Heat-bath dynamics of an Ising chain with second-neighbour coupling

Each site of an infinite chain has a spin + or −. A configuration's weight has a factor 4 for each pair of equal neighbours, 2 for each equal pair at distance 2 and 4 for each + spin. At rate 1 each site is redrawn given all the others. Bound the generator's gap Δ in equilibrium.

All bounds are rounded outwards (lower ones down, upper ones up), and net rates are rounded down. The percentage width comes from the printed bounds, as does the percentage after “at least”, which is rounded down.

Minus the generator is H = Σhᵢ, with projectors hᵢ = 1 − (conditional average over site i). In each context, with a dot for that site, the odds of +:− are
256:1 in ++·++
64:1 in ++·+− −+·++
16:1 in ++·−+ +−·++ −+·+−
4:1 in ++·−− +−·+− −+·−+ −−·++
1:1 in +−·−+ −+·−− −−·+−
1:4 in +−·−− −−·−+
1:16 in −−·−−

Path coupling gives Δ ≥ κ if a one-site difference between two copies always heals faster, by κ, than it spreads. It spreads to a neighbour at the difference of that neighbour's two flip rates. The worst contexts, one for each net rate:
context | healing rate | spreading rates at offsets −2,−1,1,2 | net
++−−·−+−+ | 1 | 12/85, 3/5, 15/34, 3/10 | −41/85
++−+·−−−+ | 1 | 192/16705, 3/5, 3/5, 3/10 | −0.512
+−−−·+−+− | 1 | 3/10, 3/5, 3/5, 48/1105 | −0.544
++−−·−−+− | 1 | 12/85, 3/5, 3/5, 3/10 | −109/170
−+−−·−−+− | 1 | 3/10, 3/5, 3/5, 3/10 | −4/5
So it fails.

H² is H plus anticommutators, and only nearby ones can be negative. They obey {hᵢ,hⱼ} ≥ −c(hᵢ + hⱼ), with c the largest canonical correlation below 1 between the two sites, given the rest. The leading cases at each distance, one for each nonzero value:
context | joint weights | c²
++··+− | [[1024,16], [4,1]] | 960²/(1040·5·1028·17) = 0.0101
++··−+ | [[64,4], [1,1]] | 60²/(68·2·65·5) = 18/221
++··−− | [[64,16], [1,4]] | 240²/(80·5·65·20) = 36/325
+−··+− | [[16,1], [1,1]] | 15²/(17·2·17·2) = 0.195
+−··−+ | [[4,1], [1,4]] | 15²/(5·5·5·5) = 9/25
+−··−− | [[4,4], [1,16]] | 60²/(8·17·5·20) = 9/34
−+··+− | [[256,4], [4,1]] | 240²/(260·5·260·5) = 0.0341
++·+·−− | [[256,64], [1,1]] | 192²/(320·2·257·65) = 0.00345
++·−·++ | [[64,4], [4,1]] | 48²/(68·5·68·5) = 0.0199
++·−·+− | [[16,4], [1,1]] | 12²/(20·2·17·5) = 18/425
+−·+·+− | [[256,4], [16,1]] | 192²/(260·17·272·5) = 0.00613
+−·−·+− | [[4,1], [4,4]] | 12²/(5·8·8·5) = 9/100
−+·+·+− | [[1024,16], [16,1]] | 768²/(1040·17·1040·17) = 0.00189
−+·+·−− | [[64,16], [1,1]] | 48²/(80·2·65·17) = 72/5525
So c ≤ 3/5 and 0.3 at distances 1 and 2: H² ≥ (1 − 2Σc)H has coefficient −4/5 and fails.

The transfer matrix on ++, +−, −+, −− is [[32,1,0,0], [0,0,8,4], [16,2,0,0], [0,0,4,8]]. From x⁴ − 40x³ + 240x² + 480x − 2304 = 0 its top eigenvalue is 32.14, with left vector (1, 0.03165, 0.008531, 0.005245) and right (1, 0.1365, 0.5064, 0.08392). Unrounded, these give P(+++) = 0.987, P(++−) = 0.00421, P(+−+) = 0.00395, P(+−−) = 0.000328, P(−++) = 0.00421, P(−+−) = 0.0000718, P(−−+) = 0.000328, P(−−−) = 0.000109, which add up to 1 before rounding.

Upper bounds. A test function Σₓe^(ikx)uₓ gives Δ ≤ f/S, its Dirichlet form over its variance, per site. Below, [w] is 1 where the string w occurs and 0 elsewhere. For u = spin at k = 0, f sums probability × rate × |change|² over one direction of each move that contributes: ++(−→+)++ 0.00382198 × 256/257 × 4; ++(−→+)+− 0.0000652127 × 64/65 × 4; ++(−→+)−+ 0.000241918 × 16/17 × 4; ++(−→+)−− 0.0000801832 × 4/5 × 4; −+(−→+)++ 0.0000652127 × 64/65 × 4; −+(−→+)+− 1.11269×10⁻⁶ × 16/17 × 4; −+(−→+)−+ 4.12773×10⁻⁶ × 4/5 × 4; −+(−→+)−− 1.36813×10⁻⁶ × 1/2 × 4; +−(−→+)++ 0.000241918 × 16/17 × 4; +−(−→+)+− 4.12773×10⁻⁶ × 4/5 × 4; +−(−→+)−+ 0.0000612501 × 1/2 × 4; +−(−→+)−− 0.0000203012 × 1/5 × 4; −−(−→+)++ 0.0000801832 × 4/5 × 4; −−(−→+)+− 1.36813×10⁻⁶ × 1/2 × 4; −−(−→+)−+ 0.0000203012 × 1/5 × 4; −−(−→+)−− 6.72881×10⁻⁶ × 1/17 × 4. S is the Fourier sum of the covariances at all distances, and both come from unrounded values. The best few distinct bounds from each length of string, with k the best multiple of π/2 or π/3 for each u:
u | mean | covariance at distance 0, 1, … | k | S | f | Δ ≤
spin | 0.991 | 0.0188, 0.00166, 0.000633 | 0 | 0.0237256 | 0.0182694 | 0.771
[++] | 0.991 | 0.00892, 0.00471, 0.000517 | 0 | 0.01980 | 0.01634 | 0.826
[+−] | 0.00428 | 0.00426, −0.0000183, 0.0000480 | 0 | 0.004330 | 0.003976 | 0.919
[+++] | 0.987 | 0.0130, 0.00884, 0.00467 | 0 | 0.04150 | 0.03536 | 0.853
[++−] | 0.00421 | 0.00419, −0.0000177, −0.0000177 | 0 | 0.00412 | 0.00382 | 0.928
[++++] | 0.983 | 0.0171, 0.0129, 0.00877, 0.00463 | 0 | 0.07117 | 0.06178 | 0.869
Optimizing u on 3, 4, 5, 7, 9 sites (4, 8, 16, 64, 256 parameters, 0.5 s) gives Δ ≤ 0.704, 0.673, 0.655, 0.637, 0.631 at k = 0.

Lower bounds. Let εₘ be the least nonzero level of m consecutive terms with the worst fixed boundary. Terms more than 2 apart commute, so their products are ≥ 0, and ‖h‖ ≤ 1. Squaring the block and adding its translates, as Knabe did, then gives Δ ≥ (mεₘ − 2²)/(m − 2), which no length below makes positive. A semidefinite program also finds a γ for which H² − γH splits into positive m-term pieces and positive distant products, so Δ ≥ γ.
m | largest matrix | εₘ ≥ | that boundary | unknowns in the program | γ | seconds
3 | 8 | 0.1993 | +−…−− | 96 | fails (≈ −0.064) | 0.03
4 | 16 | 0.1171 | −−…−− | 448 | 0.0768 | 0.1
5 | 32 | 0.1006 | −−…−− | 1920 | 0.165 | 2
6 | 64 | 0.1087 | −−…−− | 7936 | 0.230 | 57
7 | 128 | 0.1257 | −−…−− | – | not run | 0.1
8 | 256 | 0.1462 | −−…−− | – | not run | 0.6

So 0.230 ≤ Δ ≤ 0.631, a width of 64% of the upper bound. The level ε₈ ≤ 0.1463, with 4, 10, 17, 19, 19, 17, 10, 4% of its energy on successive terms, lies at least 36% below Δ: the ends put it inside the bulk gap.